Error bounds on the N2–C3 π bond order in 1,2,4-oxadiazole

1,2,4-Oxadiazole, C₂H₂N₂O, is the planar ring O–N–CH–N–CH, numbered 1 to 5 in that order. The ring atoms lie on a circle in the yz plane, with z pointing from its centre to O1 and numbers increasing from +z towards +y, and outside bonds are radial. It has O1–N2 = 1.37, N2–C3 = 1.31, C3–N4 = 1.37, N4–C5 = 1.29, C5–O1 = 1.34 and C–H = 1.09 Å. Ĥ is the Coulomb Hamiltonian of 6 π electrons (30 more are frozen) in 5 orbitals: π₁² π₂² π₃² of Hartree–Fock (RHF) in cc-pVDZ, and the 2 virtual π combinations closest to the STO-3G space. Its rounded integrals define a finite-basis problem, not the continuum one. Energies are in mEh, with totals counted from E(RHF) = −260.609 Eh. The Fock levels are π₁ −689 (51% on O1), π₂ −472 (39% on N4), π₃ −408 (44% on N2), π₄ 193 (35% on C5) and π₅ 303. Percentages are uncertified weights of orbitals on atoms and, below, of vectors in excitations i → a of the RHF determinant (only the largest are listed).

ψ is the lowest of 50 ¹A′ states (in Cs), and A is the N2–C3 π bond order, ½(u†v + v†u) summed over spin, for their atomic p_x orbitals u and v. Operators are projected on these states. Atomic orbitals are the valence STO-3G functions, projected on the active orbitals and Löwdin-orthogonalized. Enclose ⟨A⟩ in ψ from the means E, a and standard deviations σ, Δ of Ĥ, A in trial states φ: Ritz vectors in the Hartree–Fock determinant's Krylov spaces. A sharp floor under the second level may be used. Bounds are rounded outwards. Widths are taken from the printed bounds; other table entries, intermediate steps and diagnostics use unrounded values.

As an exception, ratios quoted in the text come from the printed numbers. Bounds on sin θ are rounded up, and the worst-case cos θ down.

The one-electron matrix of A has the rounded eigenvalues −0.5, 0 (×3), 0.5. Filling the unrounded ones from either end with 3 pairs gives A₋ = −1 ≤ A ≤ A₊ = 1. Shell by shell, RHF gives 2×0.1128 (π₁) + 2×0.0536 (π₂) + 2×0.2552 (π₃) ≈ 0.843. The determinant's Δ² = 2×0.131² (π₃ → π₅) + 2×0.104² (π₂ → π₄) + 2×0.0733² (π₁ → π₅) + 2×0.0501² (π₂ → π₅) + 2×0.0452² (π₃ → π₄) + … ≈ 0.276², and its σ² = 219² is 19% π₂ π₃ → π₄ π₅, 17% π₃² → π₄² and 14% π₁ π₃ → π₄ π₅. The second ¹A′ level (44% π₂ → π₄), rounded down, is β = 274. A verified Cholesky factorization of Ĥ − β plus a rank-one term proves that only ψ lies below it (this step needs the whole matrix, and is not timed below).

Write ψ = φ cos θ + χ sin θ, with χ ⊥ φ. Any admixture of levels above β adds to the spread of φ's energy, so (Temple, Eckart) tan θ ≤ σ/(β − E), which for Krylov 2 is 81.02/(274 + 49.7): at worst, sin θ = 0.2429 and cos θ = 0.9700. If B ⪰ 0 has mean b in φ, Cauchy–Schwarz gives ⟨B⟩ ≥ ⟨ψ|B|φ⟩²/b ≥ (b cos θ − Δ sin θ)²/b for a positive bracket (Weinhold). Here a = 0.803 and Δ = 0.3734. For B = A + 1 the bracket is 1.803×0.9700 − 0.3734×0.2429 = 1.658, so ⟨A⟩ ≥ −1 + 1.658²/1.803 ≈ 0.52. For B = 1 − A the bracket is 0.197×0.9700 − 0.3734×0.2429 = 0.100, so ⟨A⟩ ≤ 1 − 0.100²/0.197 ≈ 0.95.

The same steps for each trial state, with the milliseconds taken to find it, give:
φ | dimension | ms | E | σ | a | Δ | sin θ ≤ | lower | upper
RHF | 1 | <0.1 | 0.0 | 219 | 0.843 | 0.276 | 0.624 | −0.13 | A₊
Krylov 2 | 2 | 0.3 | −49.7 | 81.0 | 0.803 | 0.373 | 0.243 | 0.52 | 0.95
Krylov 4 | 4 | 0.5 | −55.4 | 18.3 | 0.787 | 0.420 | 0.0555 | 0.734 | 0.832
Krylov 6 | 6 | 0.7 | −55.7 | 4.71 | 0.788 | 0.422 | 0.0143 | 0.775 | 0.801
Krylov 8 | 8 | 0.8 | −55.7 | 0.846 | 0.7890 | 0.421 | 0.00257 | 0.7868 | 0.7912
Krylov 12 | 12 | 0.9 | −55.7 | 0.0300 | 0.78914 | 0.421 | 9.09×10⁻⁵ | 0.78906 | 0.78922

The RHF value, 0.843119, is first excluded by Krylov 4, and Krylov 12 proves that correlation in this space lowers ⟨A⟩ by 0.05389 to 0.05406. The width at Krylov 12 is 0.30% of 0.0539, the distance from RHF's 0.8431 to the uncertified true 0.7892.

Diagonalization (uncertified) gives E₀ = −55.75 and ⟨A⟩ = 0.789152, and locates the slack. For some of the trial states, the table compares the bound on sin θ that an exact E₀ would allow with the true value, and then shows what the error χ is made of and how much it changes ⟨A⟩:
φ | E − E₀ | Eckart's √((E − E₀)/(β − E₀)) | true sin θ | χ | unsigned cosine of χ and (A − a)φ | linear term, sin 2θ ⟨χ, Aφ⟩ | ⟨A⟩ − a
Krylov 2 | 6.1 | 0.14 | 0.089 | 62% doubles | 0.10 | −0.0069 | −0.014
Krylov 4 | 0.36 | 0.033 | 0.025 | 72% singles | 0.13 | 0.0027 | 0.0025
Krylov 6 | 0.021 | 0.0080 | 0.0057 | 65% singles | 0.16 | 0.00079 | 0.00078
Krylov 8 | 0.00068 | 0.0015 | 0.00094 | 61% doubles | 0.15 | 0.00012 | 0.00012

At Krylov 4, the bound on sin θ is 2.2 times the truth: it allows for an error only 330 above E₀, while the root-mean-square excitation is 733. For Krylov 4, (A − a)φ is 55% doubles and χ mainly singles, and taking the two as parallel overstates the linear term 7.7-fold.

With Krylov 12's sin θ ≤ 9.09×10⁻⁵, the same quantity at some other places is bounded too:
place | range | RHF | a | Δ | lower | upper
O1–N2 | [−1, 1] | 0.3377 | 0.33870 | 0.420 | 0.33862 | 0.33878
C3–N4 | [−1, 1] | 0.4746 | 0.44175 | 0.490 | 0.44165 | 0.44184
N4–C5 | [−1, 1] | 0.8029 | 0.77049 | 0.406 | 0.77042 | 0.77057
C5–O1 | [−1, 1] | 0.4955 | 0.46357 | 0.452 | 0.46348 | 0.46365

This proves the order O1–N2 < C3–N4 < C5–O1 < N4–C5 < N2–C3.